Spin-1 Ising chain, with J₁, J₂ and D

An infinite chain has spins S = 0 or ±1. The energy is the sum over i of w = J₁Sᵢ₋₁Sᵢ + J₂Sᵢ₋₂Sᵢ + DSᵢ². Bound the least energy per site, E₀, over all sequences, for (J₁, J₂, D) = (4, 2, 1), (7, 4, 1) and (4, 1, 3).

A sequence is a walk v → v′ on 9 states, the last two symbols, and w(x) is the cost of appending x. For any function u, u(v′) − u(v) telescopes, so E₀ ≥ min [w + u(v′) − u(v)] over all steps. Any cycle's mean cost is an upper bound, and the best u reaches the minimum mean cycle.

For (4, 2, 1), no step is cheaper than appending − to ++, so E₀ ≥ −4 − 2 + 1 = −5. Let fₖ(v) = min [w + fₖ₋₁(v′)], with f₀ = 0, be the least cost of k steps from v.

v | w(+) | w(0) | w(−) | f₁ | f₂ | f₃ | f₄
++ | 7 | 0 | −5 | −5 | −6 | −7 | −9
+0 | 3 | 0 | −1 | −1 | −4 | −5 | −6
+− | −1 | 0 | 3 | −1 | −2 | −4 | −5
0+ | 5 | 0 | −3 | −3 | −4 | −5 | −7
00 | 1 | 0 | 1 | 0 | −2 | −3 | −4
0− | −3 | 0 | 5 | −3 | −4 | −5 | −7
−+ | 3 | 0 | −1 | −1 | −2 | −4 | −5
−0 | −1 | 0 | 3 | −1 | −4 | −5 | −6
−− | −5 | 0 | 7 | −5 | −6 | −7 | −9

Cutting the walk into free pieces of k steps gives E₀ ≥ min fₖ/k = −5, −3, −7/3, −9/4. Karp's algorithm finds the cycle (+0−), which gives E₀ ≤ −4/3, leaving gaps of 44%, 20%, 12%, 11%. Gaps are relative to the full range of the energy per site, from the minimum to the maximum mean cycle, 25/3. Take u = min [fₖ + (4/3)k] over k = 0 to 4. Then no excess Δ = w + u(v′) − u(v) + 4/3 is negative:

v | u | Δ(+) | Δ(0) | Δ(−)
++ | −11/3 | 25/3 | 11/3 | 0
+0 | −4/3 | 4 | 8/3 | 0
+− | 0 | 1/3 | 0 | 2/3
0+ | −5/3 | 13/3 | 5/3 | 0
00 | 0 | 2/3 | 4/3 | 2/3
0− | −5/3 | 0 | 5/3 | 13/3
−+ | 0 | 2/3 | 0 | 1/3
−0 | −4/3 | 0 | 8/3 | 4
−− | −11/3 | 0 | 11/3 | 25/3

Δ vanishes along 0− → −+ → +0 → 0−, which repeats (+0−), so E₀ = (2D − J₁ − J₂)/3 = −4/3. The only other such cycle, (+−0), shares no state with it, so there is no residual entropy. Now vary D alone. As E₀ is concave, certificates at the crossings and limits (not shown) prove the whole table.

a ground state | E₀ | range
(+−) | D − 2 | D ≤ 0
(+0−) | (2D − 6)/3 | 0 ≤ D ≤ 3
(0) | 0 | D ≥ 3

For (7, 4, 1), no step is cheaper than appending − to ++, so E₀ ≥ −7 − 4 + 1 = −10.

v | w(+) | w(0) | w(−) | f₁ | f₂ | f₃ | f₄
++ | 12 | 0 | −10 | −10 | −12 | −16 | −19
+0 | 5 | 0 | −3 | −3 | −9 | −11 | −15
+− | −2 | 0 | 4 | −2 | −6 | −9 | −12
0+ | 8 | 0 | −6 | −6 | −8 | −12 | −15
00 | 1 | 0 | 1 | 0 | −5 | −7 | −11
0− | −6 | 0 | 8 | −6 | −8 | −12 | −15
−+ | 4 | 0 | −2 | −2 | −6 | −9 | −12
−0 | −3 | 0 | 5 | −3 | −9 | −11 | −15
−− | −10 | 0 | 12 | −10 | −12 | −16 | −19

So E₀ ≥ min fₖ/k = −10, −6, −16/3, −19/4. Karp's algorithm finds the cycle (+0−), which gives E₀ ≤ −3, leaving gaps of 47%, 20%, 16%, 12%. Gaps are relative to the full range, 15. Take u = min [fₖ + 3k] over k = 0 to 4. Then no excess Δ = w + u(v′) − u(v) + 3 is negative:

v | u | Δ(+) | Δ(0) | Δ(−)
++ | −7 | 15 | 7 | 0
+0 | −3 | 8 | 6 | 0
+− | 0 | 1 | 0 | 0
0+ | −3 | 7 | 3 | 0
00 | 0 | 1 | 3 | 1
0− | −3 | 0 | 3 | 7
−+ | 0 | 0 | 0 | 1
−0 | −3 | 0 | 6 | 8
−− | −7 | 0 | 7 | 15

Δ vanishes along 0− → −+ → +0 → 0−, which repeats (+0−), so E₀ = (2D − J₁ − J₂)/3 = −3. Other cycles, such as (+−0) and (++−−), have no excess either. In all, 10 steps on 8 states lie on such cycles. The largest eigenvalue of their adjacency matrix is the root 1.3247 of x³ − x − 1, whose logarithm, 0.281, is the residual entropy per site. Now vary D alone.

a ground state | E₀ | range
(++−−) | D − 4 | D ≤ 1
(+0−) | (2D − 11)/3 | 1 ≤ D ≤ 11/2
(0) | 0 | D ≥ 11/2

For (4, 1, 3), no step is cheaper than appending − to ++, so E₀ ≥ −4 − 1 + 3 = −2.

v | w(+) | w(0) | w(−) | f₁ | f₂ | f₃ | f₄
++ | 8 | 0 | −2 | −2 | −2 | −2 | −2
+0 | 4 | 0 | 2 | 0 | 0 | 0 | 0
+− | 0 | 0 | 6 | 0 | 0 | 0 | 0
0+ | 7 | 0 | −1 | −1 | −1 | −1 | −1
00 | 3 | 0 | 3 | 0 | 0 | 0 | 0
0− | −1 | 0 | 7 | −1 | −1 | −1 | −1
−+ | 6 | 0 | 0 | 0 | 0 | 0 | 0
−0 | 2 | 0 | 4 | 0 | 0 | 0 | 0
−− | −2 | 0 | 8 | −2 | −2 | −2 | −2

So E₀ ≥ min fₖ/k = −2, −1, −2/3, −1/2. Karp's algorithm finds the cycle (0), which gives E₀ ≤ 0, leaving gaps of 25%, 13%, 8.3%, 6.3%. Gaps are relative to the full range, 8. Take u = min [fₖ] over k = 0 to 4. Then no excess Δ = w + u(v′) − u(v) is negative:

v | u | Δ(+) | Δ(0) | Δ(−)
++ | −2 | 8 | 2 | 0
+0 | 0 | 3 | 0 | 1
+− | 0 | 0 | 0 | 4
0+ | −1 | 6 | 1 | 0
00 | 0 | 2 | 0 | 2
0− | −1 | 0 | 1 | 6
−+ | 0 | 4 | 0 | 0
−0 | 0 | 1 | 0 | 3
−− | −2 | 0 | 2 | 8

Δ vanishes along 00 → 00, which repeats (0), so E₀ = 0. The only other such cycle, (+−), shares no state with it, so there is no residual entropy. Now vary J₂ alone.

a ground state | E₀ | range
(+−) | J₂ − 1 | J₂ ≤ 1
(0) | 0 | 1 ≤ J₂ ≤ 2
(+0−) | (2 − J₂)/3 | 2 ≤ J₂ ≤ 7/2
(++−−) | 3 − J₂ | J₂ ≥ 7/2